The anatomy of a DQG certificate for triplet AsF at 3 Å, (8e, 6o)

The bond is stretched from 1.75 to 3 Å. H is the Coulomb Hamiltonian of 8 electrons in the 6 natural orbitals of a ³A₂ CASSCF/cc-pVDZ solution, with 17 inner orbitals (10 a₁, 1 a₂, 3 b₁, 3 b₂) kept full. This finite model is defined by its integrals in double precision, and its lower bounds say nothing about the continuum.

Orbitals (C2v labels; main atomic weights):
1 (b₁), 2 (b₂): F 2pπ
3 (a₁): σ; F 2p 57%, As 4p 43%
4 (b₁), 5 (b₂): As 4pπ
6 (a₁): σ*; As 4p 56%, F 2p 43%

The determinant Φ with occupations |222110⟩ and unpaired spins up lies at −2333.3733 hartree. E is H's lowest triplet eigenvalue, in millihartree (mEh) from there, and −E will be called the correlation energy. Which spin and symmetry blocks of the D, Q and G conditions carry the lower bound, and which squares hold its slack?

Energy bounds are rounded outwards (lower ones down, upper ones up). The gaps and percentages that follow come from the printed numbers, except the channels' shares in Φ and Ψ, which are rounded to add up to 100%.

⟨H⟩ is linear in the one- and two-electron density matrices (the moments), so its minimum under conditions that every state obeys is a lower bound, here certified in interval arithmetic. The minimizing moments are called the optimum. With annihilators a, occupations n = a†a and their total N, ⟨B†B⟩ ≥ 0 for any linear combination B of monomials aa (D), a†a† (Q) or a†a (G). For aaa (T1) or a†aa (T2), the three-electron terms cancel in ⟨B†B + BB†⟩ ≥ 0. T2′ is ⟨B†B + CC†⟩ ≥ 0, where C is of type a†aa and B adds single annihilators to it. The moments are averaged over the triplet (Φ's and Ψ's below, too), and obey the sum rules ⟨S²⟩ = 2 and ⟨X(N − 8)⟩ = 0 for X = 1 or a†a. So the 8 electrons form 9 singlet and 19 triplet pairs, and the 4 holes 2 and 4. The singlet operators are P(p,q) = (a_p↑a_q↓ + a_q↑a_p↓)/√2, P(p,p) = a_p↑a_p↓ and C(p,q) = (a†_p↑a_q↑ + a†_p↓a_q↓)/√2, and the triplets are represented by R(p,q) = a_p↑a_q↑ and M(p,q) = a†_p↑a_q↓. Each condition thus splits into a singlet and a triplet channel, which are matrices with a row for each operator.

Full CI (28 ³A₂ functions) gives a state Ψ with the leading weights |222110⟩ 0.541, |220112⟩ 0.232, |221111⟩ 0.226, |121211⟩ 0.00027, |211121⟩ 0.00027 and occupations 1.999, 1.999, 1.309, 1.000, 1.000, 0.691. With such a weight, Φ may lie well above the Hartree–Fock determinant, which would make relative gaps look smaller. Ψ proves E ≤ −168.7814 and is numerically exact, so a lower bound's gap to that is its own slack. DQG gives E ≥ −172.24 in 0.09 s, a gap of 3.4586 mEh, or 2.0% of the correlation energy.

The multipliers found write H − L = Σ w B†B, with L the bound and w ≥ 0 in mEh, up to the sum rules and the spin average. So in Φ the squares add up to −L = 172.24 mEh. These are the largest, with the leading terms of each normalized B (all such details are uncertified).
block | terms of B that annihilate Φ | its other terms | w | ⟨B†B⟩ in Φ | product
G singlet A₁ | 0.49 C(3,6) + … | 0.50 C(4,4) + 0.50 C(5,5) + 0.33 C(6,3) − 0.26 C(1,1) − 0.26 C(2,2) + … | 735 | 0.11 | 80.9
Q singlet A₁ | 0.69 P†(3,6) − 0.55 P†(3,3) + 0.22 P†(1,1) + … | −0.36 P†(6,6) | 358 | 0.13 | 46.5
G triplet A₁ | 0.76 M(3,6) + 0.28 M(1,4) − 0.28 M(2,5) + … | −0.48 M(6,3) + … | 48.9 | 0.23 | 11.2
Q singlet A₁ | 0.67 P†(1,1) + 0.67 P†(2,2) − 0.23 P†(3,6) + … | 0.13 P†(6,6) | 577 | 0.017 | 9.81
That is 86% of the sum.

In Ψ they add up to the gap, and the bound would be exact if every B annihilated Ψ. These are the largest there.
block | terms of B that annihilate Φ | its other terms | w | ⟨B†B⟩ in Ψ | product
G triplet A₁ | 0.76 M(3,6) + 0.28 M(1,4) − 0.28 M(2,5) + … | −0.48 M(6,3) + … | 48.9 | 0.051 | 2.49
G singlet B₁ | 0.76 C(4,6) + 0.35 C(1,3) + 0.14 C(3,4) + … | 0.51 C(4,3) + 0.10 C(6,4) | 28.4 | 0.0069 | 0.196
G singlet B₂ | 0.76 C(5,6) − 0.35 C(2,3) + 0.14 C(3,5) + … | 0.51 C(5,3) + 0.10 C(6,5) | 28.4 | 0.0069 | 0.196
D singlet B₁ | 0.83 P(4,6) | 0.56 P(3,4) | 9.68 | 0.0088 | 0.0852
That is 86% of the sum.

Each channel's share of those two sums, over all its squares before rounding, and the bound without it:
channel | rows | in Φ | in Ψ | E ≥ without it | factor on the gap
D singlet | 21 | 3% | 5% | −172.49 | ×1.07
D triplet | 15 | < 1% | < 1% | −172.24 | ×1.00
Q singlet | 21 | 37% | 6% | −239.1 | ×20.3
Q triplet | 15 | < 1% | 1% | −176.71 | ×2.29
G singlet | 36 | 53% | 14% | −397 | ×66.0
G triplet | 36 | 7% | 74% | −172.66 | ×1.12

Without the G singlet, the optimum violates G, for example on orbitals 1 [F 2pπ] and 4, 5 [As 4pπ]. Take B₁ = n₁↑, B₂ = n₄↓ and B₃ = n₅↓.
rounded mean of | Ψ | optimum
B₁†B₁ = n₁↑ | 1.000 | 0.751
B₂†B₂ = n₄↓ | 0.500 | 0.501
B₃†B₃ = n₅↓ | 0.500 | 0.501
B₁†B₂ = n₁↑n₄↓ | 0.500 | 0.499
B₁†B₃ = n₁↑n₅↓ | 0.500 | 0.501
B₂†B₃ = n₄↓n₅↓ | 0.333 | 0.005
For B = B₁ − B₂ − B₃, the last column gives ⟨B†B⟩ = 0.751 + 0.501 + 0.501 − 2×0.499 − 2×0.501 + 2×0.005 = −0.237, against 0.666 in Ψ.

Without the Q singlet, the optimum violates Q, for example on orbital 1 [F 2pπ]. For B = a†₁↑a†₁↓, B†B = (1−n₁↑)(1−n₁↓) = 1 − n₁↑ − n₁↓ + n₁↑n₁↓ has the rounded mean 0.000 in Ψ, but −0.102 in that optimum.

Without the Q triplet, the optimum violates Q, for example on orbitals 1 [F 2pπ] and 3 [σ]. For B = a†₁↑a†₃↑, B†B = (1−n₁↑)(1−n₃↑) = 1 − n₁↑ − n₃↑ + n₁↑n₃↑ has the rounded mean 0.000 in Ψ, but −0.012 in that optimum.

Without the G triplet, the optimum violates G, for example on orbitals 1 [F 2pπ], 4 [As 4pπ] and 6 [σ*]. Take B₁ = a†₆↑a₆↓ and B₂ = a†₁↑a₄↓.
rounded mean of | Ψ | optimum
B₁†B₁ = (1−n₆↑)n₆↓ = n₆↓ − n₆↑n₆↓ | 0.113 | 0.002
B₂†B₂ = (1−n₁↑)n₄↓ = n₄↓ − n₁↑n₄↓ | 0.000 | 0.000
B₁†B₂ = a†₆↓a₆↑a†₁↑a₄↓ = a†₁↑a†₆↓a₆↑a₄↓ | 0.001 | 0.006
For B = B₁ − B₂, the last column gives ⟨B†B⟩ = 0.002 + 0.000 − 2×0.006 = −0.010, against 0.111 in Ψ.

Without the D singlet, the optimum violates D, for example on orbitals 3 [σ], 4 [As 4pπ] and 6 [σ*]. Take B₁ = a₃↓a₃↑, B₂ = a₆↓a₆↑ and B₃ = a₄↓a₄↑.
rounded mean of | Ψ | optimum
B₁†B₁ = n₃↑n₃↓ | 0.541 | 0.687
B₂†B₂ = n₆↑n₆↓ | 0.232 | 0.296
B₃†B₃ = n₄↑n₄↓ | 0.000 | −0.002
B₁†B₂ = a†₃↑a†₃↓a₆↓a₆↑ | −0.354 | −0.451
B₁†B₃ = a†₃↑a†₃↓a₄↓a₄↑ | 0.000 | 0.018
B₂†B₃ = a†₆↑a†₆↓a₄↓a₄↑ | 0.000 | −0.026
The last column's −0.002 for B₃ is already impossible, and the cross terms make it worse. For B = B₁ + 2B₂ + 2B₃, ⟨B†B⟩ = 0.687 + 4×0.296 − 4×0.002 − 4×0.451 + 4×0.018 − 8×0.026 = −0.077, against 0.053 in Ψ.

Dropping a single symmetry block of G gives these lower bounds, and factors on the gap.
symmetry | rows | singlet | triplet
A₁ | 12 | −396 (×65.7) | −172.66 (×1.12)
A₂ | 8 | −172.25 (×1.00) | −172.24 (×1.00)
B₁ | 8 | −172.58 (×1.10) | −172.24 (×1.00)
B₂ | 8 | −172.58 (×1.10) | −172.24 (×1.00)

Adding three-index channels to DQG, one at a time:
added | rows | E ≥ | gap closed | seconds
T1 doublet | 70 | −168.8185 | 99% | 0.1
T1 quartet | 20 | −172.24 | 0% | 0.1
T2′ doublet | 222 | −168.7877 | 99.8% | 0.3
T2′ quartet | 90 | −170.342 | 55% | 0.2
all four | 402 | −168.7875 | 99.8% | 0.5